Confining the equilibrium size of ³E′ in two electrons on five charges 1/2 (trigonal bipyramid)

Two electrons move in the continuum around fixed point charges: X(1) and X(2) are the poles of a trigonal bipyramid with every edge R, and X(3), X(4) and X(5) go round its equator. In atomic units Ĥ = h₁ + h₂ + 1/r₁₂ + C/R, with h = −∇²/2 − (1/2)/r_X(1) − (1/2)/r_X(2) − (1/2)/r_X(3) − (1/2)/r_X(4) − (1/2)/r_X(5). Here C/R is the centres' exact repulsion, so C is 9·(1/4)/1 + (1/4)/1.633 ≈ 2.403. The point group is D3h, with X(1) at (0, 0, 0.82)R and X(3) at (0.58, 0, 0)R and the others placed by symmetry. E(R) is the lowest level in ³E′ (transforming like x). Where is its minimum, with the shape held fixed?

Bounds are rounded outwards (lower ones down, upper ones up), C is rounded down in the bound for small R, and each chord's constant term comes from its rounded slope. Gaps and percentages come from the printed numbers, and the gaps are rounded up.

At each size, h is replaced by certified lower bounds on its levels, and 1/r₁₂ by the smaller (Q r₁₂ Q)⁻¹ on a set Q of orbital pairs. That is Bazley's lower bound on E, and it also gives a ρ below the next level. A normalized ψ of K correlated Gaussians gives the upper bound λ, with residual r = (Ĥ − λ)ψ. For a shift c that makes Ĥ + c positive, (Ĥ − E)(Ĥ − ρ)/(Ĥ + c) ≥ 0. This weighted form of Temple's inequality puts E within the gap μ(ρ + c)/(ρ − λ) of λ, for a certified μ ≥ ⟨r|(Ĥ + c)⁻¹|r⟩, rounded up far enough to cover the rounding of λ. An uncertified scan with a small basis locates the well and guides the choice of sizes. At R = 3.8, where ρ = −0.262 and c = 1.378:

K | λ | weighted gap
8 | −0.4003 | 0.00360·1.116/0.1383 ≤ 0.0291
16 | −0.40172 | 0.000828·1.116/0.13972 ≤ 0.00662
32 | −0.40203 | 0.000135·1.116/0.14003 ≤ 0.00108
64 | −0.402082 | 2.28×10⁻⁵·1.116/0.140082 ≤ 0.000182
128 | −0.4020898 | 3.71×10⁻⁶·1.116/0.1400898 ≤ 0.0000296

The well's lowest upper bound is U = −0.4020898, at R = 3.8. Other sizes, each with its own c, can do with fewer Gaussians where they lie well above that:

R | Bazley | ρ | K | λ | weighted gap | best lower bound L | seconds
1.7 | −0.2141 | −0.033 | 8 | −0.2082 | 0.00527·2.334/0.1752 ≤ 0.0703 | −0.2141 | 22
3 | −0.3949 | −0.243 | 32 | −0.39068 | 0.000133·1.326/0.14768 ≤ 0.00120 | −0.39188 | 27
3.58 | −0.4048 | −0.259 | 128 | −0.4014919 | 3.70×10⁻⁶·1.16/0.1424919 ≤ 0.0000302 | −0.4015221 | 130
3.725 | −0.4051 | −0.261 | 128 | −0.4020379 | 3.60×10⁻⁶·1.144/0.1410379 ≤ 0.0000293 | −0.4020672 | 120
3.8 | −0.4051 | −0.262 | 128 | −0.4020898 | 3.71×10⁻⁶·1.116/0.1400898 ≤ 0.0000296 | −0.4021194 | 150
3.86 | −0.4051 | −0.263 | 128 | −0.4020317 | 3.58×10⁻⁶·1.105/0.1390317 ≤ 0.0000285 | −0.4020602 | 140
4.03 | −0.4042 | −0.265 | 128 | −0.4014454 | 3.55×10⁻⁶·1.089/0.1364454 ≤ 0.0000284 | −0.4014738 | 150
4.8 | −0.3960 | −0.287 | 64 | −0.393635 | 2.32×10⁻⁵·0.833/0.106635 ≤ 0.000182 | −0.393817 | 50
8.5 | −0.3392 | −0.281 | 8 | −0.3359 | 0.00400·0.797/0.0549 ≤ 0.0581 | −0.3392 | 15
18 | −0.2845 | −0.275 | 8 | −0.2832 | 0.00119·1.082/0.0082 ≤ 0.1571 | −0.2845 | 34
38 | −0.2660 | −0.265 | 8 | −0.26513 | 0.00120·1.162/0.00013 ≤ 10.72616 | −0.2660 | 26

Scaling lengths by R turns R²Ĥ into a kinetic energy plus R times a fixed potential, so R²E is concave and lies above its chords. Between sizes a and b, R²(E − U) is therefore at least its own chord less |U|(R − a)(b − R). Give each size with L > U the reach w = R√((L − U)/|U|), rounded down. By Cauchy–Schwarz, E stays above U between two sizes whose reaches add up to more than the step between them:

R | L − U | w | w + next w, against the step
1.7 | 0.1879898 | 1.16 | 1.638 > 1.3
3 | 0.0102098 | 0.478 | 0.612 > 0.58
3.58 | 0.0005677 | 0.134 | 0.1619 > 0.145
3.725 | 0.0000226 | 0.0279 | —
3.8 | −0.0000296 | no reach | —
3.86 | 0.0000296 | 0.0331 | 0.1901 > 0.17
4.03 | 0.0006160 | 0.157 | 0.845 > 0.77
4.8 | 0.0082728 | 0.688 | 4.048 > 3.7
8.5 | 0.0628898 | 3.36 | 13.09 > 9.5
18 | 0.1175898 | 9.73 | 31.83 > 20
38 | 0.1360898 | 22.1 | —

For small R, uniting the centres and dropping the electrons' repulsion (1s 2s, charge 5/2) gives E ≥ −3.90625 + 2.403/R, which is at least 0.09 up to R = 0.6. Its reach there is 0.663, and 1.823 > 1.1 joins it to R = 1.7. For large R, the lowest level of h is above −0.1777 at R = 38 and never falls on stretching (Lieb and Simon), so from there on E ≥ −0.3554 > U. Over all R, then, E is lowest between R = 3.725 and 3.86 (±1.8%). The chords there, rounded down to R²E ≥ 5.7286986 − 3.0356060R and 5.8424239 − 3.0655337R, keep E above −0.402138 and −0.402124, so that minimum is in [−0.402138, −0.4020898]. The minimum is between 0.1520898 and 0.152138 below separated centres with one 1s electron on a charge 1/2 and one 1s electron on another charge 1/2 (−1/8 − 1/8 = −0.25), a depth known to ±0.016%. Other ways of breaking up, or of changing shape, may lie lower. Bazley's bounds alone first exceed U at R = 3 and 4.8, going outwards.